Weighted clusters for the spin-1 bilinear-biquadratic model on a six-coordinated trigonal net, J = (1, 1, 1), b = −1

Spins 1 sit on an infinite six-coordinated trigonal net. Its 3D cell has three sites (A1 to A3), and A1(1,0,−1) is A1 shifted by (1,0,−1) cells. Each cell's nine bonds form three symmetry classes:
class 1, J₁ = 1: A1–A1(1,0,−1), A2–A2(0,1,−1), A3–A3(1,−1,0) (making chains)
class 2, J₂ = 1: A1–A2, A1–A3(−1,−1,−1), A2–A3 (making chains)
class 3, J₃ = 1: A1–A1(1,0,0), A2–A2(0,0,1), A3–A3(0,1,0) (making chains)
H = Σ J [Sᵢ·Sⱼ + b (Sᵢ·Sⱼ)²] counts each bond once, with b = −1 and ħ = 1. Bound the ground-state energy per site, e.

Bounds are rounded outwards (lower ones down, upper ones up). Unless stated otherwise, gaps and percentages come from the printed numbers.

Let c₁, c₂, c₃ be the means of ⟨S·S⟩ over each class and q₁, q₂, q₃ those of ⟨(S·S)²⟩ over each class. Then e = c₁ + c₂ + c₃ − q₁ − q₂ − q₃. One bond has S·S = −2, −1, 1 at total spin 0, 1, 2, with levels −6, −2, 0. Term by term, e ≥ −3 × 6 = −18.0000.

Any state bounds e from above. These repeat a unit along the given cell vectors, perhaps with commuting or disjoint gates on top, so that interval arithmetic can evaluate them on the infinite lattice.
optimized unit | repeated by | e ≤
twelve unentangled spins | (1,1,−1) (1,−1,1) (1,−1,−1) | −7.5377
one 7-site and one 5-site cluster | (1,1,−1) (1,−1,1) (1,−1,−1) | −7.8636
one 7-site and one 5-site cluster joined by four 3-site gates | (1,1,−1) (1,−1,1) (1,−1,−1) | −8.0810

For Anderson's cluster bound, spread one cell's total couplings, 3 for c₁, 3 for c₂, 3 for c₃, −3 for q₁, −3 for q₂ and −3 for q₃, over the matching terms in a cluster, to make an operator W. Averaged over its symmetry copies, ⟨W⟩ = 3e in the ground state, so e ≥ λ/3 for its lowest eigenvalue λ. The weights can be tuned, and other terms added with weights that cancel over equivalent places, since neither changes that average. These are five of 38 clusters tried with tuned weights, each the best trade-off of bound and simplicity in its size range, except IV, picked as a weaker contrast:
I, A1 with four of its six neighbours: A1, A2, A3(−1,−1,−1), A1(−1,0,0), A1(−1,0,1)
II, a square with two of its 16 neighbours: A1, A1(1,0,0), A1(0,0,1), A1(−1,0,1), A2, A2(0,0,1)
III, a square with four of its 16 neighbours: A1, A1(1,0,0), A1(0,0,1), A1(−1,0,1), A2, A2(0,0,1), A1(1,0,−1), A1(2,0,−1)
IV, a class-2 bond with five of its ten neighbours and one further site: A1, A2, A2(0,0,−1), A1(1,0,0), A3(−1,−1,−1), A2(0,0,1), A1(−1,0,1), A1(0,0,1)
V, A1 with its six neighbours and two further sites: A1, A2, A3(−1,−1,−1), A1(−1,0,0), A1(1,0,0), A1(−1,0,1), A1(1,0,−1), A1(0,0,−1), A2(0,0,−1)

The table has certified lower bounds on e, with the number of free weights in brackets. The gap is from a row's best bound to the best trial state's energy, relative to 4.0810, that state's depth below the infinite-temperature energy −4.
cluster | sites | bonds by class | equal weights | tuned weights | added pair terms | added four-site terms | gap | seconds
I | 5 | 1+2+1 | −11.1861 | −11.1861 (2) | none free | none free | 76% | <0.1
II | 6 | 2+2+3 | −11.1421 | −10.7057 (8) | none free | none free | 64% | 0.1
III | 8 | 4+2+4 | −10.9887 | −10.1885 (14) | −9.9953 (22) | −9.9938 (25) | 47% | 3
IV | 8 | 2+3+4 | −11.0291 | −10.5196 (12) | −10.4176 (16) | none free | 57% | 3
V | 9 | 3+3+4 | −10.2620 | −9.7606 (14) | −9.2095 (28) | not run | 28% | 14
On V, tuned weights close 23% of the gap from −10.2620 and added pair terms 25%.

Number the sites of IV from 1 to 8. Each row's terms share its weight evenly.
for | terms | equal weight | mean in a ground state of that W | tuned weight
c₁ | 1–7 | 1.5 | −1.614 | 2.4
c₁ | 4–8 | 1.5 | −1.699 | 0.6
c₂ | 1–2 | 1 | −0.273 | 1.48
c₂ | 1–5 | 1 | −1.014 | −0.01
c₂ | 6–8 | 1 | −0.840 | 1.53
c₃ | 1–4 | 0.75 | −0.665 | 1.62
c₃ | 2–3 | 0.75 | −1.681 | 0.01
c₃ | 2–6 | 0.75 | −0.828 | 0.85
c₃ | 7–8 | 0.75 | −0.706 | 0.52
q₁ | 1–7 | −1.5 | 3.219 | −1.67
q₁ | 4–8 | −1.5 | 3.365 | −1.33
q₂ | 1–2 | −1 | 1.607 | −1.16
q₂ | 1–5 | −1 | 2.325 | −1.43
q₂ | 6–8 | −1 | 2.132 | −0.41
q₃ | 1–4 | −0.75 | 1.896 | −1.66
q₃ | 2–3 | −0.75 | 3.434 | −0.03
q₃ | 2–6 | −0.75 | 2.253 | −0.02
q₃ | 7–8 | −0.75 | 1.937 | −1.29
Equal weights let q₃ be 1.896 on 1–4 but 3.434 on the equivalent 2–3. Tuning gives these two terms the weights −1.7 and −0.030, and both means become 2.538 in a mixture of the tuned W's lowest states. For total Sᶻ = 0, 1, 2, 3, 4, W's lowest levels are −31.5653, −31.5592, −31.5592, −31.4764, −31.4300, and no other sector goes below the least of them. With these rounded weights, interval Cholesky factorization proves W ≥ −31.5654, so e ≥ −10.5218. The table's −10.5196 comes from a separate certificate, with the weights tuned to seven decimals.

That optimum still tells apart operators that the lattice makes equivalent. Added terms equalize the sets (a), (b) and (c) in turn, each the best of up to four tried, using three of the four further free weights.
set | added terms | mean just before its turn | weight
(a) | S·S on 1–6 | 0.024 | −0.9
(a) | S·S on 4–5 | 0.439 | 0.9
(b) | S·S on 1–3 | 0.404 | 0.72
(b) | S·S on 2–8 | −0.022 | −0.72
(c) | (S·S)² on 1–6 | 1.338 | −0.43
(c) | (S·S)² on 4–5 | 1.427 | 0.43
The 18 earlier weights are now 2.96, 0.04, 1.47, 0.57, 0.96, 2.15, 0.35, −0.07, 0.57, −2.24, −0.76, −1.31, −1.61, −0.08, −1.85, −0.01, −0.16, −0.98. With this rounding, W ≥ −31.2537, so e ≥ −10.4179, a gain of 0.1039. With unrounded weights, the three steps bring 48%, 45% and 7% of the gain. The table's −10.4176 comes from a separate certificate, with all 16 free weights tuned to seven decimals.

The best lower bound is the table's entry for V with added pair terms, whose certificate isn't printed. So −9.2095 ≤ e ≤ −8.0810, which is 0.5433 to 1.6718 below the unentangled state's −7.5377.
uncertified mean | optimum of cluster V | best trial state | difference × coefficient in e
c₁ | −1.1534 | −1.0437 | 0.1097
c₂ | −0.7713 | −0.1157 | 0.6556
c₃ | −0.8016 | −1.0350 | −0.2334
q₁ | 2.3931 | 2.1666 | 0.2265
q₂ | 2.0373 | 1.5667 | 0.4706
q₃ | 2.0526 | 2.1534 | −0.1008
The last column adds up to 1.1282, which differs from cluster V's gap of 1.1285 owing to rounding.

Retuning cluster III, without added terms, at other values of b gives these bounds, beside some of its uncertified means:
b | e ≥ | q₁ | q₂ | q₃
−1.75 | −15.7616 | 2.17 | 2.62 | 2.69
−1.5 | −13.8931 | 2.18 | 2.60 | 2.67
−1.25 | −12.0335 | 2.20 | 2.58 | 2.63
−0.75 | −8.3711 | 2.29 | 2.42 | 2.47
−0.5 | −6.6069 | 2.31 | 2.28 | 2.31
0 | −3.3644 | 2.08 | 2.04 | 1.95
Used as a trial state at another b, the original ground state has energy e + (q₁ + q₂ + q₃)(b + 1), which can't be below that row's bound. Since e ≤ −8.0810, b = 0 gives q₁ + q₂ + q₃ ≥ (−3.3644 + 8.0810)/1 ≥ 4.716 and b = −1.75 gives q₁ + q₂ + q₃ ≤ (−15.7616 + 8.0810)/(−0.75) ≤ 10.241.